The mixture A₅B₄C₃ in a one-dimensional trap, with contact forces

Five bosons A of mass 3, four bosons B of mass 4 and three bosons C of mass 3 move in ℝ, each with p²/2m + ½mx² (ħ = ω = 1). A pair at distance r has V = 0.1δ(r) for AA, V = −0.3δ(r) for AB, V = −0.1δ(r) for AC, V = 0 for BB, V = 0.2δ(r) for BC and V = −0.2δ(r) for CC. E is the ground-state energy.

Bounds, including those on the pairs' levels, are rounded outwards (lower ones down, upper ones up); a tiny safety margin can shift even round values. The gap and percentages come from the printed numbers.

The total mass is 15 + 16 + 9 = 40. Post's identity makes H − 1/2 a sum of pair terms ½wp² + ½kr² + V, with k = mm′/40 and w = (m + m′)²/(40mm′). For gδ(r) the lowest level is η√(wk), where 2Γ(¾ − η/2)/Γ(¼ − η/2) = −γ and γ = g/(w³k)^¼.
pair | number | k | w | √(wk) | γ | η | level ≥
AA | 10 | 9/40 | 1/10 | 0.1500 | 0.8165 | 0.8411 | 0.1261
AB | 20 | 3/10 | 49/480 | 0.17500 | −2.244527 | −2.47201 | −0.4327
AC | 15 | 9/40 | 1/10 | 0.1500 | −0.8165 | −0.1392 | −0.0209
BB | 6 | 2/5 | 1/10 | 0.2000 | 0 | 0.5000 | 0.0999
BC | 12 | 3/10 | 49/480 | 0.1750 | 1.4964 | 1.0032 | 0.1755
CC | 3 | 9/40 | 1/10 | 0.1500 | −1.633 | −1.2525 | −0.1879
So E ≥ 0.5 + 10 × 0.1261 − 20 × 0.4327 − 15 × 0.0209 + 6 × 0.0999 + 12 × 0.1755 − 3 × 0.1879 = −5.0648.

The internal kinetic energy of A₅, B₄ and C₃ can be reshared, since any normalized mix of pᵢ − P/N, pⱼ − P′/N′ and two species' relative momentum is conjugate to r, with P and P′ their total momenta. A share s from N bosons of total mass M gives like pairs w = 4s/M, and n unlike pairs √w = Σ√(s(N − 1)²/Mn) + √((M + M′)²/40MM′n). A gives 0.081 (was 3/8) to AA, 0.787 (was 2/5) to AB and 0.132 (was 9/40) to AC; B gives 0.898 (was 3/8) to AB, 0.044 (was 2/5) to BB and 0.058 (was 9/40) to BC; C gives 0.437 (was 3/8) to AC, 0.168 (was 2/5) to BC and 0.395 (was 9/40) to CC (0.11 s to optimize).
pair | w, rounded down | √(wk) | γ | η | level ≥
AA | 0.081 × 4/15 ≥ 0.021600 | 0.06971 | 2.577 | 1.1511 | 0.0802
AB | [√(0.787 × 4/75) + √(0.898 × 9/320) + √(961/192000)]² ≥ 0.18882 | 0.2380 | −1.41516 | −0.9007 | −0.2144
AC | [√(0.132 × 16/225) + √(0.437 × 4/135) + √(8/1125)]² ≥ 0.087026 | 0.1399 | −0.9062 | −0.2354 | −0.0330
BB | 0.044 × 1/4 ≥ 0.011000 | 0.06633 | 0 | 0.5000 | 0.0331
BC | [√(0.058 × 3/64) + √(0.168 × 1/27) + √(125/13824)]² ≥ 0.051127 | 0.1238 | 2.513 | 1.1447 | 0.1417
CC | 0.395 × 4/9 ≥ 0.17555 | 0.1987 | −1.0707 | −0.4276 | −0.0850
Now E ≥ 0.5 + 10 × 0.0802 − 20 × 0.2144 − 15 × 0.0330 + 6 × 0.0331 + 12 × 0.1417 − 3 × 0.0850 = −1.8370.

From above take exp(−½Σar²), with a = 0.18 for AA, 0.86 for AB, 0.28 for AC, 0.57 for BB, 0.082 for BC and 0.5 for CC. A pair has ⟨r²⟩ = (1/2)R and ⟨δ⟩ = 1/√(πR), where R is its resistance in a network of conductances a. Modes within A have stiffness 5 × 0.18 + 4 × 0.86 + 3 × 0.28 = 5.18, within B have stiffness 5 × 0.86 + 4 × 0.57 + 3 × 0.082 = 6.826 and within C have stiffness 5 × 0.28 + 4 × 0.082 + 3 × 0.5 = 3.228. Energies are rounded up.
pair | R | (1/4)a(1/m + 1/m′) | (1/4)kR | ⟨V⟩ | all such pairs
AA | 2/5.18 ≈ 0.3861 | 0.0300 | 0.0218 | 0.0908 | 1.4260
AB | (4/5)/5.18 + (3/4)/6.826 + 1/18.00 ≈ 0.3199 | 0.1255 | 0.0240 | −0.2992 | −2.9940
AC | (4/5)/5.18 + (2/3)/3.228 + 1/5.131 ≈ 0.5559 | 0.0467 | 0.0313 | −0.0756 | 0.0360
BB | 2/6.826 ≈ 0.2930 | 0.0713 | 0.0293 | 0 | 0.6036
BC | (3/4)/6.826 + (2/3)/3.228 + 1/4.360 ≈ 0.5458 | 0.0120 | 0.0410 | 0.1528 | 2.4696
CC | 2/3.228 ≈ 0.6196 | 0.0834 | 0.0349 | −0.1433 | −0.0750
With the centre of mass, E ≤ 1.9662.

So −1.8370 ≤ E ≤ 1.9662. The gap 3.8032 is 37% of the trial state's Σ|⟨V⟩| = 10.3, and resharing closed 46% of Post's. Gaussians of the unrounded widths overshoot the reshared levels by totals of 0.4639 for AA, 1.7354 for AB, 0.4176 for AC, 0.0335 for BB, 0.9062 for BC and 0.1423 for CC, leaving 0.1043 for the trial state's extra kinetic energy and rounding. Attraction wins, as E is below the free 6. Without the trap this state has internal energy −0.473 or less, so some of the atoms bind by themselves.

Changing only AB gives:
V for AB | A's share to AB | Post | reshared | upper
0.3δ(r) | 0.38 | 7.491 | 7.821 | 10.577
−0.15δ(r) | 0.58 | 1.865 | 2.578 | 4.657
−0.6δ(r) | 0.944 | −31.635 | −15.360 | −5.715